A one-dimensional atom A₂B₂C with contact forces

The real line holds two bosons A of mass 4 and charge −1, two bosons B of mass 1 and charge 1 and a fixed centre C of charge 1. H = Σpᵢ²/2mᵢ + Σgᵢⱼδ(xᵢ − xⱼ) over ten pairs (ħ = 1), with the charges' products g(AA) = 1, g(AB) = −1, g(AC) = −1, g(BB) = 1 and g(BC) = 1. Is A₂B₂C stable, and where is the bottom E of its spectrum?

Decimal bounds are rounded outwards (lower ones down, upper ones up). Percentages come from the printed bounds.

A pair of reduced mass μ has the cusp exp(−κ|x|), with κ = −μg: κ(AA) = −1 × 2 = −2, κ(AB) = 1 × 4/5 = 4/5, κ(AC) = 1 × 4 = 4, κ(BB) = −1 × 1/2 = −1/2 and κ(BC) = −1 × 1 = −1. So AB is bound at −½ × 4/5 × 1 = −2/5 and AC is bound at −½ × 4 × 1 = −2.

Share each particle's kinetic energy equally among its attractive pairs (three for A, two for B), which then have reduced masses μ(AB) = 12/7 and μ(AC) = 12. Dropping the AA, BB and BC repulsion leaves E ≥ −Σμg²/2 = −108/7 ≥ −15.4286.

Barta: E is at least the least Hψ/ψ of any positive ψ. The product ψ of the ten cusps cancels every δ, and decays in each gap at the rate a = Σκ of the pairs spanning it. With vᵢ = −∂ᵢ ln ψ/mᵢ, the 16 orderings up to reflection have
ordering | a | v | Hψ/ψ = −Σ½mv² | probability, rounded to sum to 1
AABBC | 18/5, 56/5, 81/10, 6 | −9/10, −19/10, 31/10, 21/10, 0 | −317/20 | under 0.0001
AABCB | 18/5, 56/5, 81/10, 1/10 | −9/10, −19/10, 31/10, 0, 1/10 | −273/20 | 0.0014
AACBB | 18/5, 56/5, 6/5, 1/10 | −9/10, −19/10, 0, 11/10, 1/10 | −189/20 | 0.0094
ABABC | 18/5, 21/10, 81/10, 6 | −9/10, 3/2, −3/2, 21/10, 0 | −189/20 | 0.0001
ABACB | 18/5, 21/10, 81/10, 1/10 | −9/10, 3/2, −3/2, 0, 1/10 | −29/4 | 0.0074
ABBAC | 18/5, 21/10, 8/5, 6 | −9/10, 3/2, 1/2, −11/10, 0 | −529/100 | 0.0006
ABBCA | 18/5, 21/10, 8/5, 18/5 | −9/10, 3/2, 1/2, 0, 9/10 | −449/100 | 0.0011
ABCAB | 18/5, 21/10, 21/10, 1/10 | −9/10, 3/2, 0, 1/2, 1/10 | −13/4 | 0.0286
ABCBA | 18/5, 21/10, 21/10, 18/5 | −9/10, 3/2, 0, −3/2, 9/10 | −549/100 | 0.0004
ACABB | 18/5, 8/5, 6/5, 1/10 | −9/10, 0, 1/10, 11/10, 1/10 | −9/4 | 0.0657
ACBAB | 18/5, 8/5, 21/10, 1/10 | −9/10, 0, −1/2, 1/2, 1/10 | −9/4 | 0.0375
BAABC | 1/10, 21/10, 81/10, 6 | −1/10, −1/2, −3/2, 21/10, 0 | −721/100 | 0.0045
BAACB | 1/10, 21/10, 81/10, 1/10 | −1/10, −1/2, −3/2, 0, 1/10 | −501/100 | 0.2668
BABAC | 1/10, 21/10, 8/5, 6 | −1/10, −1/2, 1/2, −11/10, 0 | −61/20 | 0.0225
BACAB | 1/10, 21/10, 21/10, 1/10 | −1/10, −1/2, 0, 1/2, 1/10 | −101/100 | 0.5146
BBAAC | 1/10, 6/5, 8/5, 6 | −1/10, −11/10, −1/10, −11/10, 0 | −61/20 | 0.0394
The least value, in AABBC, proves E ≥ −317/20 = −15.8500. The probabilities go as 1/Πa, halved for ABCBA and BACAB with no separate mirror image, and averaging with their unrounded values gives E ≤ −2.5757.

The v need not be a gradient. Squaring ∂ᵢ + mᵢvᵢ proves E ≥ −max Σ½mv² whenever the separation speeds of two neighbours, before and after their exchange, add up to at least −2g: −2 for AA, 2 for AB, 2 for AC, −2 for BB and −2 for BC. The centre C keeps v = 0. The optimum rounds to this, with v reversed and negated in mirror images.
ordering | v | Σ½mv²
AABBC | 0, −0.75, 2.01, 1.01, 0 | 3.6551
AABCB | 0, −0.64, 2.38, 0, 0 | 3.6514
AACBB | −0.3, −1.3, 0, 0.38, 0 | 3.6322
ABABC | −0.73, 0.4, −0.36, 2.13, 0 | 3.67345
ABACB | −0.84, −0.03, −1.05, 0, 0.13 | 3.6251
ABBAC | −0.87, 0.51, −0.49, −0.98, 0 | 3.6847
ABBCA | −0.56, 1.32, 0.32, 0, 1.02 | 3.6304
ABCAB | −0.54, 1.39, 0, 0.95, 0.81 | 3.6823
ABCBA | −0.46, 1.68, 0, −1.68, 0.46 | 3.6688
ACABB | −0.9, 0, 0.7, 1.4, 0.4 | 3.66
ACBAB | −1.05, 0, −0.61, 0.69, 0.81 | 3.6713
BAABC | −0.69, 0.18, −0.75, 2.11, 0 | 3.6539
BAACB | −1.35, −0.16, −1.16, 0, 0.11 | 3.6597
BABAC | −1.31, −0.69, −0.09, −0.95, 0 | 3.6193
BACAB | −0.91, −0.84, 0, 0.84, 0.91 | 3.6505
BBAAC | −0.5, −1.5, −0.1, −1.1, 0 | 3.69
In BAACB, for instance, BA has 1.19 + 0.81 = 2 with ABACB, AA has 2 × (−1) = −2, AC has 1.16 + 0.84 = 2 with BACAB and CB has 0.11 − 2.11 = −2 with BAABC. Hence E ≥ −3.69.

For an upper bound, let the rate in a gap depend freely on the two groups that it separates: a = 3.7 for A–AB₂C, 0.58 for B–A₂BC, 6.4 for C–A₂B₂, 9.6 for A₂–B₂C, 3 for AB–ABC, 2.7 for AC–AB₂, 1.6 for B₂–A₂C and 7.8 for BC–A₂B.
ordering | probability, rounded to sum to 1 | v | Σ½mv² | contacts Σga
AABBC | 0.0008 | −0.925, −1.475, 1.8, 1.4, 0 | 8.663 | 3.7 − 9.6 + 7.8 + 6.4 = 8.3
AABCB | 0.0090 | −0.925, −1.475, 1.8, 0, 0.58 | 7.851 | 3.7 − 9.6 + 7.8 + 0.58 = 2.48
AACBB | 0.0437 | −0.925, −1.475, 0, 1.02, 0.58 | 6.751 | 3.7 − 9.6 + 1.6 + 0.58 = −3.72
ABABC | 0.0026 | −0.925, 0.7, −1.2, 1.4, 0 | 5.816 | −3.7 − 3 − 7.8 + 6.4 = −8.1
ABACB | 0.0287 | −0.925, 0.7, −1.2, 0, 0.58 | 5.004 | −3.7 − 3 − 7.8 + 0.58 = −13.92
ABBAC | 0.0075 | −0.925, 0.7, 0.3, −0.925, 0 | 3.713 | −3.7 + 3 − 2.7 − 6.4 = −9.8
ABBCA | 0.0130 | −0.925, 0.7, 0.3, 0, 0.925 | 3.713 | −3.7 + 3 + 2.7 − 3.7 = −1.7
ABCAB | 0.0746 | −0.925, 0.7, 0, 0.605, 0.58 | 2.857 | −3.7 + 3 − 3 − 0.58 = −4.28
ABCBA | 0.0059 | −0.925, 0.7, 0, −0.7, 0.925 | 3.913 | −3.7 + 3 + 3 − 3.7 = −1.4
ACABB | 0.1555 | −0.925, 0, 0.275, 1.02, 0.58 | 2.551 | −3.7 − 2.7 − 1.6 + 0.58 = −7.42
ACBAB | 0.0829 | −0.925, 0, −0.3, 0.605, 0.58 | 2.657 | −3.7 + 2.7 − 3 − 0.58 = −4.58
BAABC | 0.0166 | −0.58, −0.605, −1.2, 1.4, 0 | 4.760 | −0.58 + 3 − 7.8 + 6.4 = 1.02
BAACB | 0.1832 | −0.58, −0.605, −1.2, 0, 0.58 | 3.948 | −0.58 + 3 − 7.8 + 0.58 = −4.8
BABAC | 0.0480 | −0.58, −0.605, 0.3, −0.925, 0 | 2.657 | −0.58 − 3 − 2.7 − 6.4 = −12.68
BACAB | 0.2381 | −0.58, −0.605, 0, 0.605, 0.58 | 1.801 | −0.58 − 3 − 3 − 0.58 = −7.16
BBAAC | 0.0899 | −0.58, −1.02, −0.275, −0.925, 0 | 2.551 | 0.58 − 1.6 + 2.7 − 6.4 = −4.72
The unrounded entries give E ≤ −3.0624, and sums of 3, 8 and 24 such functions, with identical particles told apart and then symmetrized, give −3.0959, −3.1667 and −3.2092 (4.4 s).

Against E ≤ −3.2092, relative gaps are 381% for shared kinetic energy, 394% for Barta and 14% for the unrounded v, whose bound is −3.6570 (50 ms). Dropping the AA repulsion lowers that to −4.893. Dropping the BB repulsion lowers that to −3.917. Dropping the BC repulsion lowers that to −4.819.

The same bound on the fragments gives thresholds of at least −3.3447 for B + A₂BC, at least −2.7778 for B₂ + A₂C, at least −2.6004 for AC + AB₂, at least −2.5147 for AB + ABC, at least −2.2107 for A + AB₂C, at least −1.4596 for C + A₂B₂, at least −0.9236 for BC + A₂B and 0 for A₂ + B₂C. The upper bound is not below the value for B + A₂BC, so stability is left open.